Bottom of the lowest band, from local energies, in a hexagonal lattice with space group P3̄1m

A particle in the infinite continuum has H = −∇² + V, where

V = 0.1 C₁ + 0.05 C₂
C₁ = cos x + cos y + cos(x − y)
C₂ = cos(2x − y + z) + cos(x − 2y − z) + cos(x + y − z)

The coordinates are the phases bᵢ·r of the cell's reciprocal basis, so ∇² = ∂x² + ∂x∂y + ∂y² + 0.5∂z², with energies in units of ħ²b₁²/2m. Reciprocal vectors G = (h, j, l) have integer entries, and |G|² = h² + hj + j² + 0.5l². Bound the least energy E₀, which is measured from V's mean.

Bounds are rounded outwards (lower ones down, upper ones up). Percentages come from the printed numbers.

Term by term V ≥ −(0.1×3 + 0.05×3) = −0.45, and subdividing the cell proves V ≥ v = −0.301. To improve on E₀ ≥ −0.301, write H = (∇ + ∇S)†·(∇ + ∇S) + ε, with S real and periodic. Here ε = V + ∇²S − |∇S|² is the local energy of exp(−S). The first term is nonnegative and annihilates exp(−S), so min ε ≤ E₀ ≤ max ε (Barta).

Build S from C₁ and C₂. Each symmetrized wave C below has −∇²C = tC, so its coefficient in ∇Cᵢ·∇Cⱼ is that in CᵢCⱼ times (tᵢ + tⱼ − t)/2.

wave | t | size at most
C₁ | 1 | 3
C₂ | 3.5 | 3
C₃ = [cos x + cos y + cos(x − y)] cos z | 1.5 | 3
C₄ = cos(2x − y) + cos(x − 2y) + cos(x + y) | 3 | 3
C₅ = cos 2x + cos 2y + cos(2x − 2y) | 4 | 3
C₆ = [cos 2x + cos 2y + cos(2x − 2y)] cos z | 4.5 | 3
C₇ = cos(2x − y − 2z) + cos(x − 2y + 2z) + cos(x + y + 2z) | 5 | 3
C₈ = cos(3x − 2y + z) + cos(3x − y + z) + cos(2x − 3y − z) + cos(2x + y − z) + cos(x − 3y − z) + cos(x + 2y − z) | 7.5 | 6
C₉ = cos 3x + cos 3y + cos(3x − 3y) | 9 | 3
C₁₀ = cos(4x − 2y + 2z) + cos(2x − 4y − 2z) + cos(2x + 2y − 2z) | 14 | 3

C₁² = 3/2 + C₁ + C₄ + (1/2) C₅, so |∇C₁|² = 3/2 + (1/2) C₁ − (1/2) C₄ − (1/2) C₅
C₁C₂ = C₃ + C₆ + (1/2) C₈, so ∇C₁·∇C₂ = (3/2) C₃ − (3/4) C₈
C₂² = 3/2 + C₇ + C₉ + (1/2) C₁₀, so |∇C₂|² = 21/4 + C₇ − C₉ − (7/4) C₁₀

For S = s₁C₁ + s₂C₂, ε has mean −1.5 s₁² − 5.25 s₂², and its terms include C₁ times 0.1 − s₁ − 0.5 s₁² and C₂ times 0.05 − 3.5 s₂.

The coefficients 0.1 and 1/70 would make ∇²S cancel V. Tuned for a term-by-term estimate, S = 0.095 C₁ + 0.014 C₂ gives
ε = −0.0145665 + 0.0004875 C₁ + 0.001 C₂ − 0.00399 C₃ + 0.0045125 C₄ + 0.0045125 C₅ − 0.000196 C₇ + 0.001995 C₈ + 0.000196 C₉ + 0.000343 C₁₀.
The waves add up to at most 0.05769 in size, so E₀ ≥ −0.0723.

Tuned for the true minimum, S = 0.091 C₁ + 0.014 C₂ gives
ε = −0.0134505 + 0.0048595 C₁ + 0.001 C₂ − 0.003822 C₃ + 0.0041405 C₄ + 0.0041405 C₅ − 0.000196 C₇ + 0.001911 C₈ + 0.000196 C₉ + 0.000343 C₁₀.
At (π, π/2, π), ε ≈ −0.0277, and subdivision proves −0.0301 ≤ ε ≤ 0.031 everywhere.

Since min ε is concave in S, it can be maximized numerically, and then proved by subdivision. The listed waves join S in order of their terms' sizes in the last ε above. The shortfall is measured from the upper end of −0.01459743 ≤ E₀ ≤ −0.01459742, which Ritz's method and a Schur complement give in 603 fully symmetric functions (the ground state is positive, so it has that symmetry).

waves in S | rounded coefficients of C₁, C₂ | E₀ ≥ | relative shortfall | time
C₁ and C₂ | 0.091, 0.014 | −0.0301 | 106% | 53 ms
+ C₄, C₅ | 0.092, 0.014 | −0.0249 | 71% | 0.1 s
+ C₃, C₈, C₁₀ | 0.094, 0.014 | −0.0162 | 11% | 0.7 s
+ C₆, C₇, C₉ | 0.095, 0.014 | −0.0158 | 8.2% | 2.2 s
+ 10 more from the previous row's ε | 0.095, 0.014 | −0.01471 | 0.77% | 0.8 s
+ 20 more from the previous row's ε | 0.095, 0.014 | −0.0146040 | 0.045% | 1.6 s

Add one wave to C₁ and C₂ and optimize again, for six of the eight others. C₃ with a rounded coefficient of −0.0069 gives E₀ ≥ −0.0272 (removing 19% of the shortfall), C₄ with 0.0016 gives −0.0291 (6.5%), C₅ with 0.0010 gives −0.0257 (28%) and C₈ with 0.00033 gives −0.0230 (46%). C₇ and C₁₀ each remove little or nothing.

Second-order perturbation theory gives −0.1²×(3/2)/1 − 0.05²×(3/2)/3.5 ≈ −0.01607, which is provably too low, by about 10% of |E₀|.